Bounds on the lowest ²Σu⁺ and ⁴Σu⁺ levels of He₂H₂³⁺ (line, R = 2.5 bohr)

Three electrons move in the continuum around fixed nuclei: H(1), He(1), He(2) and H(2) lie on a line in that order, with spacing R, where R = 2.5. In atomic units Ĥ = h₁ + h₂ + h₃ + 1/r₁₂ + 1/r₁₃ + 1/r₂₃, with h = −∇²/2 − 1/r_H(1) − 2/r_He(1) − 2/r_He(2) − 1/r_H(2). Energies omit the nuclear repulsion, 2·2/2.5 + 4/2.5 + 2·2/5 + 1/7.5 ≈ 4.133. The point group is D∞h, of whose rotations about the z axis only multiples of 45° are used to sort the states. In each of the sectors ²Σu⁺ (transforming like z) and ⁴Σu⁺, the levels are E₀ ≤ E₁ ≤ …, with each multiplet counted once. Enclose E₀.

Bounds are rounded outwards (lower ones and ρ down, upper ones up). Percentage gaps come from the printed numbers.

The simplest bound unites the centres. With the hydrogen-like g_A = −∇²/2 − 6/r_A, h = (1/6)g_H(1) + (1/3)g_He(1) + (1/3)g_He(2) + (1/6)g_H(2), so dropping the repulsion and filling each g's shells gives at least −40.5 for doublets (1s² 2s) and −27 for quartets (1s 2s 2p). The states of h below −0.91 are counted by the eigenvalues above 1 of its Birman–Schwinger kernel. Expanding that in 2024 Sturmians, with a bound on the rest, shows that eigenvalue number 24 is at most 0.983, so there are only 23: 5×σg + 4×σu + 3×πu + 2×πg + δg + δu. Gaussian orbitals |i⟩ approximate those, and 3×σg + 3×σu + πu + πg more allow for correlation. Bounds on their residuals prove h ≥ Σ eᵢ|i⟩⟨i| − 0.91(1 − P), where P projects on all 33. These are the main ones used below, with their radius about the centre of charge, their mean inverse distance from each kind of centre (which shows where they sit) and their e:

orbital | √⟨r²⟩ | ⟨1/r_H(1)⟩ | ⟨1/r_He(1)⟩ | e
1σg | 1.43 | 0.29 | 1.17 | −3.486
1σu | 1.54 | 0.30 | 1.25 | −3.315
2σg | 2.96 | 0.49 | 0.47 | −1.941
2σu | 3.53 | 0.59 | 0.39 | −1.840
1πu | 2.1 | 0.26 | 0.52 | −1.807
3σg | 2.6 | 0.32 | 0.60 | −1.673
1πg | 2.7 | 0.29 | 0.46 | −1.489
4σg | 3.4 | 0.42 | 0.41 | −1.362
1δg | 3.1 | 0.23 | 0.35 | −1.189
5σg | 5.0 | 0.24 | 0.29 | −0.985

Without repulsion a configuration has its bare energy, the sum of its e. Bazley's projection restores part of the repulsion: by Cauchy–Schwarz, 1/r₁₂ is at least the operator that is (Q r₁₂ Q)⁻¹ on a set Q of orbital pairs and 0 elsewhere. One use of it is to split Ĥ into pairs, as half the sum of hᵢ + hⱼ + 2/rᵢⱼ. Each term is then above −6.009 (³Σu⁺) as a triplet and −6.026 (¹Σg⁺) as a singlet. That gives (3/4)(−6.009 − 6.026) ≥ −9.027 for doublets, which have on average 3/2 pairs of each kind, and (3/2)(−6.009) ≥ −9.014 for quartets, whose three pairs are all triplets. With the three projected repulsions kept together, a state with an electron outside P is only known to lie above the other two electrons' bound plus that electron's −0.91. That is a ceiling on the bounds, at −6.437 − 0.91 = −7.347 for doublets and −6.399 − 0.91 = −7.309 for quartets. With all pairs in Q, the sectors with the lowest bounds are:

sector | lowest configuration | bare | configurations | E₀ ≥
²Σu⁺ | (1σg)² 1σu | −3.486 − 3.486 − 3.315 = −10.287 | 1006 | −8.456
²Σg⁺ | 1σg (1σu)² | −3.486 − 3.315 − 3.315 = −10.116 | 1007 | −8.282
²Πu | (1σg)² 1πu | −3.486 − 3.486 − 1.807 = −8.779 | 1198 | −7.377
²Πg | 1σg 1σu 1πu | −3.486 − 3.315 − 1.807 = −8.608 | 1196 | ceiling
²Δg | (1σg)² 1δg | −3.486 − 3.486 − 1.189 = −8.161 | 696 | ceiling
⁴Σu⁺ | 1σg 1σu 2σg | −3.486 − 3.315 − 1.941 = −8.742 | 419 | −7.629
⁴Σg⁺ | 1σg 1σu 2σu | −3.486 − 3.315 − 1.840 = −8.641 | 408 | −7.599
⁴Πg | 1σg 1σu 1πu | −3.486 − 3.315 − 1.807 = −8.608 | 565 | −7.348
⁴Πu | 1σg 1σu 1πg | −3.486 − 3.315 − 1.489 = −8.290 | 555 | ceiling
⁴Δu | 1σg 1σu 1δg | −3.486 − 3.315 − 1.189 = −7.990 | 314 | ceiling

The next bare energies in ²Σu⁺ are (1σg)² 2σu at −8.812, 1σg 1σu 2σg at −8.742 and 1σg 1σu 3σg at −8.474. The next bare energies in ⁴Σu⁺ are 1σg 1σu 3σg at −8.474, 1σg 1σu 4σg at −8.163 and 1σg 1σu 5σg at −7.786. With Q limited to pairs of the lowest orbitals (22 s in all), the ceiling and the first two levels' bounds are:

orbitals | ²Σu⁺ ceiling | E₀ ≥ | E₁ ≥ | ⁴Σu⁺ ceiling | E₀ ≥ | E₁ ≥
2 | −7.370 | −8.586 | −8.362 | −7.330 | −8.362 | −8.094
3 | −7.363 | −8.575 | −8.294 | −7.323 | −8.087 | −7.776
4 | −7.363 | −8.570 | −8.086 | −7.322 | −8.086 | −7.775
7 | −7.362 | −8.548 | −7.774 | −7.321 | −7.774 | −7.656
11 | −7.357 | −8.532 | −7.666 | −7.316 | −7.652 | −7.392
23 | −7.355 | −8.523 | −7.657 | −7.315 | −7.645 | ceiling
28 | −7.350 | −8.498 | −7.645 | −7.310 | −7.634 | ceiling
33 | −7.347 | −8.456 | −7.638 | −7.309 | −7.629 | ceiling

For a normalized ψ of K symmetrized correlated Gaussians, λ = ⟨Ĥ⟩ is an upper bound and r = (Ĥ − λ)ψ is the residual. If λ < ρ ≤ E₁, then (Ĥ − E₀)(Ĥ − ρ) ≥ 0, which gives Temple's E₀ ≥ λ − ‖r‖²/(ρ − λ). Even with half its kinetic energy, h is certified to stay above −6.7. So with T the electrons' kinetic energy and any s > 0, Ĥ + c ≥ (T + s)/2 for c = 20.1 + s/2. Dividing the product by Ĥ + c discounts the residual's short wavelengths, and gives the weighted bound E₀ ≥ λ − μ(ρ + c)/(ρ − λ) for a certified μ ≥ 2⟨r|(T + s)⁻¹|r⟩. Both norms are rounded up far enough to cover the rounding of λ.

²Σu⁺ has ρ = −7.638, s = 5 and c = 22.6:

K | λ | ‖r‖² | μ | Temple's bound | weighted bound | seconds
4 | −8.268 | 9.22 | 0.170 | −23.0 | −12.306 | 0.2
8 | −8.337 | 5.95 | 0.0577 | −16.85 | −9.573 | 0.5
16 | −8.363 | 3.77 | 0.0217 | −13.57 | −8.811 | 1.5
32 | −8.372 | 2.40 | 0.00804 | −11.65 | −8.536 | 3.9
64 | −8.3763 | 1.31 | 0.00210 | −10.16 | −8.4189 | 13
128 | −8.3771 | 0.725 | 0.000519 | −9.359 | −8.3877 | 46
256 | −8.37737 | 0.365 | 0.000102 | −8.872 | −8.37944 | 180

In the last row ρ − λ = 0.73937, so the weighted bound subtracts 0.000102·14.962/0.73937 ≤ 0.00207.

⁴Σu⁺ has ρ = −7.309, s = 5 and c = 22.6:

K | λ | ‖r‖² | μ | Temple's bound | weighted bound | seconds
4 | −7.451 | 9.46 | 0.236 | −74.1 | −32.865 | 0.1
8 | −7.553 | 5.87 | 0.0699 | −31.7 | −11.934 | 0.3
16 | −7.593 | 4.61 | 0.0322 | −23.9 | −9.327 | 0.8
32 | −7.608 | 2.64 | 0.0104 | −16.44 | −8.140 | 2.4
64 | −7.613 | 1.38 | 0.00248 | −12.16 | −7.738 | 12
128 | −7.6144 | 0.762 | 0.000583 | −10.11 | −7.6436 | 46
256 | −7.61466 | 0.359 | 0.000106 | −8.79 | −7.61997 | 170

In the last row ρ − λ = 0.30566, so the weighted bound subtracts 0.000106·15.291/0.30566 ≤ 0.00531.

Here are the lower bounds together. In brackets is each one's gap to the best upper bound, relative to the ionization energy (the ion's ground energy, from a separate trial function, less this level's upper bound: −6.429 + 8.377 = 1.948 for ²Σu⁺) and the mean electron repulsion (1.038 for ⁴Σu⁺).

method | ²Σu⁺ | ⁴Σu⁺
united centres | −40.5 (1649%) | −27 (1868%)
bare | −10.287 (98%) | −8.742 (109%)
pairs | −9.027 (33%) | −9.014 (135%)
Bazley, 33 orbitals | −8.456 (4.0%) | −7.629 (1.4%)
Temple | −8.872 (25%) | −8.79 (113%)
weighted | −8.37944 (0.11%) | −7.61997 (0.51%)
E₀ ∈ | [−8.37944, −8.37737] | [−7.61997, −7.61466]

⁴Σu⁺ − ²Σu⁺ is in [0.75740, 0.76478], and the first row whose bound on ⁴Σu⁺ proves that order is "Bazley, 33 orbitals". Adding at least 4.133 for the centres puts ²Σu⁺ above −4.247, at least 0.600 above separated ground-state He + He⁺ + H⁺ + H⁺ (at most −(2 − 5/16)² − 2 ≤ −4.847, by a screened 1s² trial function). Adding at least 4.133 for the centres puts ⁴Σu⁺ above −3.487, at least 1.013 above separated ground-state He⁺ + He⁺ + H + H⁺ (−2 − 2 − 1/2 = −4.5). The lowest doublet is ²Σu⁺, as the same methods give ²Σg⁺ ≥ −8.282, ²Πu ≥ −7.377 and at least −7.347 in every other sector. The lowest quartet is ⁴Σu⁺, as the same methods give ⁴Σg⁺ ≥ −7.599, ⁴Πg ≥ −7.348 and at least −7.309 in every other sector. The last trial functions have these means, which are not bounds (Σ runs over the electrons or their pairs, and equivalent centres are averaged):

state | kinetic energy | r₁₂ | Σ1/rᵢⱼ | Σ1/r_H(1) | Σ1/r_He(1)
²Σu⁺ | 4.834 | 2.32 | 1.739 | 0.911 | 3.282
⁴Σu⁺ | 4.698 | 3.43 | 1.038 | 1.199 | 2.738